Two-sided bounds on the detachment energies of GaO⁻

GaO⁻ has a bond of 1.72 Å, with z pointing from Ga to O. Ĥ is the Coulomb Hamiltonian of 8 electrons (32 more are frozen) in 9 orbitals: 9σ² 4π⁴ 10σ² of Hartree–Fock (RHF) in aug-cc-pVDZ, and the span of their 5 most occupied MP2 natural virtuals. Its rounded integrals define a finite-basis problem, not the continuum one. Energies are in eV, with totals counted from E(RHF) = −1998.092 Eh. The Fock levels are 9σ −7.38 (61% on O), 4π −4.45 (85% on O), 10σ −2.88 (75% on Ga), 5π 9.14 (87% on Ga), 11σ 22.08 and 6π 26.34. Percentages are uncertified weights of orbitals on atoms and, below, of vectors in excitations i → a of the RHF determinant (only the largest are listed).

ψ is the lowest of 1386 ¹A₁ states (in C₂v). Bound the vertical detachment energies I₁ ≤ I₂ ≤ …, counted within each symmetry, to ²A₁ and ²B₂ states of GaO in the same orbitals, with trial spaces of up to n + 1 holes and n particles (1h, 2h1p, …) and sharp floors under higher levels. Bounds are rounded outwards. Widths are taken from the printed bounds; other table entries, intermediate steps and diagnostics use unrounded values.

As exceptions, the intervals for I + ε and comparisons between bounds come from the printed numbers. In the tables, the Ritz value θ₁ is an upper bound, and so is rounded up.

A converged Temple bound fixes ψ's energy at −3.7510. Counted from there, Ritz values θ_j are upper bounds on I_j. Let W be the Gram matrix of their residuals, with W₁₁ = σ₁². Let β_m be level m + 1, rounded down after an untimed diagonalization and proved by a Cholesky factorization, so that I_(m+1) ≥ β_m. If θ_m < β_m, the eigenvalues of the m×m matrix θ_j δ_jk − W_jk/√((β_m − θ_j)(β_m − θ_k)) are lower bounds on I₁ to I_m (Lehmann; Temple for m = 1).

²A₁ has 1524 states, beginning with 84% 10σ hole, 64% 9σ hole, 80% 4π 10σ → 5π and 65% 4π 10σ → 5π, and β₁ = 5.49, β₂ = 7.12 and β₃ = 8.93. The bare 10σ hole has θ = 2.883 + 3.751, and 19% of its variance is from 2h1p terms; its largest part is 24% 4π² 10σ → 6π². At 5h4p, θ₁ = 2.412, θ₂ = 5.513, W₁₁ = 1.478, W₂₂ = 1.822 and |W₁₂| = 0.3124. Temple gives I₁ ≥ 2.412 − 1.478/(5.49 − 2.412) ≈ 1.93. For m = 2 the diagonal is 2.412 − 1.478/4.708 = 2.10 and 5.513 − 1.822/1.607 = 4.38, and the coupling 0.3124/√(4.708×1.607) = 0.114, so I₁ ≥ 2.09 and I₂ ≥ 4.38.
space | size | ms | θ₁ | σ₁ | I₁ ≥ (m = 1) | I₁ ≥ (m = 2) | I₁ ≥ (m = 3) | I₂ without β₁
1h | 2 | 7 | 6.64 | 14.0 | – | – | – | ≤ 11.14
2h1p | 24 | 9 | 4.83 | 10.0 | −145 | – | – | ≤ 8.62
3h2p | 162 | 11 | 2.82 | 5.45 | −8.28 | −33.55 | −63.63 | [−3.70, 6.13]
4h3p | 550 | 42 | 2.56 | 3.51 | −1.65 | −6.91 | −8.17 | [1.39, 5.71]
5h4p | 1080 | 210 | 2.42 | 1.22 | 1.93 | 2.09 | 2.18 | [4.98, 5.52]
6h5p | 1418 | 540 | 2.399 | 0.459 | 2.330 | 2.352 | 2.366 | [5.420, 5.497]
At 6h5p, m = 3 is 2.1 times as tight as Temple.

²B₂ has 1524 states, beginning with 84% 4π hole, 75% 10σ² → 5π, 62% 9σ 10σ → 5π and 65% 4π² → 5π, and β₁ = 7.09, β₂ = 11.62 and β₃ = 11.94. The bare 4π hole has θ = 4.450 + 3.751, and 48% of its variance is from 2h1p terms; its largest part is 20% 4π² → 6π. At 4h3p, Temple gives I₁ ≥ 3.065 − 2.156²/(7.09 − 3.065) ≈ 1.91.
space | size | ms | θ₁ | σ₁ | I₁ ≥ (m = 1) | I₁ ≥ (m = 2) | I₁ ≥ (m = 3)
1h | 1 | 3 | 8.21 | 15.3 | – | – | –
2h1p | 21 | 10 | 4.73 | 8.09 | −22.88 | −322 | –
3h2p | 156 | 13 | 3.57 | 6.23 | −7.47 | −13.33 | –
4h3p | 552 | 43 | 3.07 | 2.16 | 1.91 | 1.75 | –
5h4p | 1077 | 230 | 3.02 | 1.40 | 2.53 | 2.78 | −17.84
6h5p | 1417 | 390 | 2.9977 | 0.226 | 2.9851 | 2.9917 | 2.9918
At 6h5p, m = 3 is 2.1 times as tight as Temple. At 5h4p, m = 3 is 43 times looser than Temple.

The best bounds, including those from β, compare with Koopmans' theorem (ε is the Fock level, as rounded) as follows, for the distinct tabulated levels enclosed to within 2 eV:
state | largest part | I | width/I | Koopmans' −ε | I + ε
1 ²A₁ | 84% 10σ hole | [2.366, 2.399] | 1.4% | 2.88 | [−0.514, −0.481]
1 ²B₂ | 84% 4π hole | [2.9918, 2.9977] | 0.20% | 4.45 | [−1.4582, −1.4523]
2 ²A₁ | 64% 9σ hole | [5.49, 5.497] | 0.13% | 7.38 | [−1.890, −1.883]